Temple and Schur bounds for Fe₄Mo as a sulfide-bridged cubane with a dangling site

Sites 1, 2, 3 are Fe²⁺ (s = 2); site 4 is Mo³⁺ (s = 3/2); site 5 is Fe³⁺ (s = 5/2). H = Σ J Sᵢ·Sⱼ over 7 bonds (model values, cm⁻¹):
J = 200 on 4–5
J = 150 on 1–2, 1–3, 2–3
J = 110 on 1–4
J = 100 on 2–4, 3–4
Bound E(S), the lowest energy of total spin S, and find the ground state's spin.

Bounds are rounded outwards (lower ones down, upper ones up), and the terms of Schur's sum are rounded up. Errors and differences come from the printed numbers.

With S(…) summing spins, H is H₀ = 150 S₁·S₃ + 150 S(1,3)·S₂ + 110 S(1,2,3,5)·S₄ plus V = −10 S₂·S₄ − 10 S₃·S₄ + 90 S₄·S₅. If S(1,3), S(1,2,3) and S(1,2,3,5) have spins a, b and c, H₀ has Kambe's levels ε = 75 b(b+1) − 55 c(c+1) + 55 S(S+1) − 1556.25. Piece by piece,
  −10 S₂·S₄ ≥ −10×2×(3/2) = −30
  −10 S₃·S₄ ≥ −10×2×(3/2) = −30
  90 S₄·S₅ ≥ −90×(3/2)×(5/2 + 1) = −472.5
So V ≥ −30 − 30 − 472.5 = −532.5.

By Weyl, a sector's nth level is at least its nth ε − 532.5; ρ is this bound for n = 2. Its first Kambe state has ⟨H⟩ = η ≥ E, where each bond of V adds J × projection factors × the dot product of the groups it joins. V's squared elements w to other states follow from 6j symbols, and only nonzero ones are listed. Temple gives E ≥ η − Σw/(ρ − η) if η < ρ. The Schur complement gives E ≥ L if L < ρ and Σ w/(ε − 532.5 − L) ≤ η − L.

S = 1, 42 multiplets: (a, b, c) = (2, 0, 5/2) at ε = −1927.5, (1, 1, 5/2) at −1777.5, (2, 1, 5/2) at −1777.5, (3, 1, 5/2) at −1777.5, …
  η = −1927.5 + 0 + 0 + 90×(−21/4) = −2400, and ρ = −2310.
  To (1, 1, 5/2) at −1777.5: w = 10²×441/200 = 220.5
  To (2, 1, 5/2) at −1777.5: w = (−2×10 + 10)²×63/40 = 157.5
  To (3, 1, 5/2) at −1777.5: w = 10²×63/25 = 252
  To (1, 1, 3/2) at −1502.5: w = 10²×21/50 = 42
  To (2, 1, 3/2) at −1502.5: w = (−2×10 + 10)²×3/10 = 30
  To (3, 1, 3/2) at −1502.5: w = 10²×12/25 = 48
  Temple: E ≥ −2400 − 750/90 ≥ −2408.34.
  Schur: L = −2406.83 works, as 220.5/96.83 + 157.5/96.83 + 252/96.83 + 42/371.83 + 30/371.83 + 48/371.83 ≤ 2.2772 + 1.6266 + 2.6025 + 0.113 + 0.0807 + 0.1291 = 6.8291 ≤ 6.83.

S = 2, 60 multiplets: (a, b, c) = (1, 1, 7/2) at ε = −1942.5, (2, 1, 7/2) at −1942.5, (3, 1, 7/2) at −1942.5, (2, 0, 5/2) at −1707.5, …
  η = −1942.5 − 10×(3/7)×(−27/4) − 10×(−1/14)×(−27/4) + 90×(5/7)×(−27/4) = −65865/28, between −2352.322 and −2352.321. The lowest ε is degenerate, so Weyl's E ≥ −2475 stands.

Diagonalization certifies −2403.0097 ≤ E(1) ≤ −2403.0096. Errors from that upper end, relative to η − E ≈ −2400 + 2403.0096 = 3.0096, with Schur and Ritz keeping the lowest Kambe states exactly:
  Weyl: ≥ −2460 (1894%)
  Temple: ≥ −2408.34 (177%)
  1 state: ≥ −2406.83 (127%), ≤ −2400 (100%)
  4 states: ≥ −2403.0161 (0.22%), ≤ −2402.9999 (0.32%)
  7 states: ≥ −2403.0158 (0.21%), ≤ −2403.0005 (0.30%)
  12 states: ≥ −2403.0097 (<0.01%), ≤ −2403.0095 (<0.01%)
Second-order perturbation theory, −2400 − 220.5/150 − 157.5/150 − 252/150 − 42/425 − 30/425 − 48/425 ≈ −2404.48, is too low by 49% of η − E.

For other spins Weyl gives E(3) ≥ −2340 from (0, 2, 9/2), E(0) ≥ −2145 from (1, 1, 3/2), E(4) ≥ −2055 from (1, 3, 11/2), and no less for the rest. That leaves S = 1 and 2 open. With every sector diagonalized, E(1) ≤ −2403.0096 and any other spin has E ≥ −2396.814, so 1 is lowest, by at least 6.1956 cm⁻¹.